The monomer–dimer gas on a two-dimensional net with coordination 4 and 6

The infinite net has sites A, B, C and D in each cell (r₁,r₂). The bonds are A–C, A–C(0,−1), A–D, A–D(0,−1), B–B(0,1), B–C(1,0), B–C(1,−1), B–D, B–D(0,−1), D–D(0,1) and their translates, where a bare letter means cell 0. Dimers cover bonds, no two sharing a site, with activity z = 1/4. Bound the pressure p = lim (ln Z)/N per site.

Bounds are rounded outwards (lower ones down, upper ones up). Gaps and percentages come from the printed numbers.

By Heilmann–Lieb the matching polynomial's roots are real, with squares x ≤ 4(6 − 1) = 20. So p is the mean of g(x) = ½ ln(1 + (1/4)x), whose derivatives alternate in sign. By Godsil, ⟨xᵏ⟩ counts closed walks of length 2k on the tree of self-avoiding paths.

From A or C, the paths of 1, 2, … steps number 4, 16, 70, 274, 1006, and the closed walks of 2, 4, … steps 4, 4² + 2×3 + 2×5 = 32, 4³ + 2×4×16 + 2×3² + 2×5² + 70 = 330, then 3876 and 49034.
From B or D, the paths of 1, 2, … steps number 6, 26, 96, 348, 1270, and the closed walks of 2, 4, … steps 6, 6² + 4×5 + 2×3 = 62, 6³ + 2×6×26 + 4×5² + 2×3² + 96 = 742, then 9506 and 126636.
With four rings of 3 bonds per cell, the mean first departs from that on the tree of all non-reversing paths at k = 3: 542 − 6×4/4 = 536.

For k = 0, 1, …, the moments mₖ = ⟨xᵏ⟩ begin 1, 5, 47, 536, 6691, 87835, 1189646, 16455024. The means of (20 − x)xᵏ begin 15, 53, 404, 4029, 45985, 567054.

A Gauss, Radau or Lobatto rule replaces the spectrum by a few weighted nodes with the same moments up to order K, fixing none, one or both ends of x's range as nodes. The others are the roots of a polynomial that is orthogonal under the weight which vanishes at those ends. The rule integrates a Hermite interpolant of g, whose remainder has one sign, so rules with a node at 0 give lower bounds and the others upper bounds.
K = 1: Lobatto gives (3/4) g(0) + (1/4) g(20), so p ≥ 0.223.
   Gauss gives g(5), so p ≤ 0.406.
K = 2: Radau gives (22/47) g(0) + (25/47) g(47/5), so p ≥ 0.321.
   Radau gives (225/247) g(53/15) + (22/247) g(20) ≈ 0.2883 + 0.0798, so p ≤ 0.369.
K = 3: Lobatto gives 0.4024 g(0) + 0.5617 g(404/53) + 0.03590 g(20) ≈ 0 + 0.2996 + 0.0322, so p ≥ 0.331.
   Gauss, from the roots of 22x² − 301x + 471, gives 0.6827 g(1.802) + 0.3173 g(11.88) ≈ 0.127 + 0.219, so p ≤ 0.346.
K = 4: Radau, from the roots of 471x² − 8263x + 27181, gives 0.294434 g(0) + 0.488343 g(4.3860) + 0.217223 g(13.157) ≈ 0 + 0.18075 + 0.15815, so p ≥ 0.3389.
   Radau, from the roots of 3251x² − 39023x + 50321, gives 0.6252 g(1.469) + 0.36080 g(10.534) + 0.01403 g(20) ≈ 0.0978 + 0.2328 + 0.0126, so p ≤ 0.3432.
K = 5: Lobatto, from the roots of 50321x² − 809489x + 2345099, gives 0.2687 g(0) + 0.4740 g(3.790) + 0.25209 g(12.297) + 0.0051846 g(20) ≈ 0 + 0.15797 + 0.17705 + 0.00464, so p ≥ 0.3396.
   Gauss, from the roots of 8003x³ − 170835x² + 878241x − 651568, gives 0.48906 g(0.8893) + 0.34688 g(6.612) + 0.16406 g(13.845) ≈ 0.0491 + 0.1692 + 0.1227, so p ≤ 0.3410.
K = 6: Radau, from the roots of 162892x³ − 4102683x² + 28849603x − 49360725, gives 0.2153 g(0) + 0.402364 g(2.52948) + 0.250837 g(8.40668) + 0.131472 g(14.2504) ≈ 0 + 0.098586 + 0.141966 + 0.099780, so p ≥ 0.34033.
   Radau, from the roots of 3150813x³ − 62940802x² + 293940952x − 189694135, gives 0.4554 g(0.7662) + 0.35232 g(5.9058) + 0.190405 g(13.3040) + 0.001858 g(20) ≈ 0.03991 + 0.15975 + 0.13944 + 0.00166, so p ≤ 0.34076.

Gaps are relative to the last row's midpoint, p ≈ 0.340, and some odd K are skipped.
K | p ≥ | p ≤ | gap/p
6 | 0.34033 | 0.34076 | 0.13%
7 | 0.34040 | 0.34055 | 0.044%
8 | 0.340476 | 0.340524 | 0.014%
10 | 0.3404922 | 0.3404978 | 0.0016%
12 | 0.34049411 | 0.34049478 | 0.00020%
These rules and 12 exact moments took 1 s. The Mayer series begins 5/8 − 47/64 + 67/48 − 6691/2048 ≈ −1.981, with growing terms. At K = 8, knowing only x ≤ 40 gives p ≤ 0.340536, and having no ceiling p ≤ 0.340549, which multiply the gap by 1.3 and 1.5.

The covered share of the sites is ρ = ⟨zx/(1 + zx)⟩. Its derivatives in x alternate too, and the rules without the top node are Padé approximants. These are the first few.
ρ ≤ 5z/(1 + 5z) ≤ 0.5556
ρ ≥ 25z/(5 + 47z) ≥ 0.3731
ρ ≤ (110z + 471z²)/(22 + 301z + 471z²) ≤ 0.4495
ρ ≥ (2355z + 19178z²)/(471 + 8263z + 27181z²) ≥ 0.4219
ρ ≤ (40015z + 478034z² + 651568z³)/(8003 + 170835z + 878241z² + 651568z³) ≤ 0.4324
K = 12 gives 0.4295599 ≤ ρ ≤ 0.4295678. The Bethe approximation, which ignores rings, gives p ≈ 0.34103, and that lies 0.16% of p above the upper bound.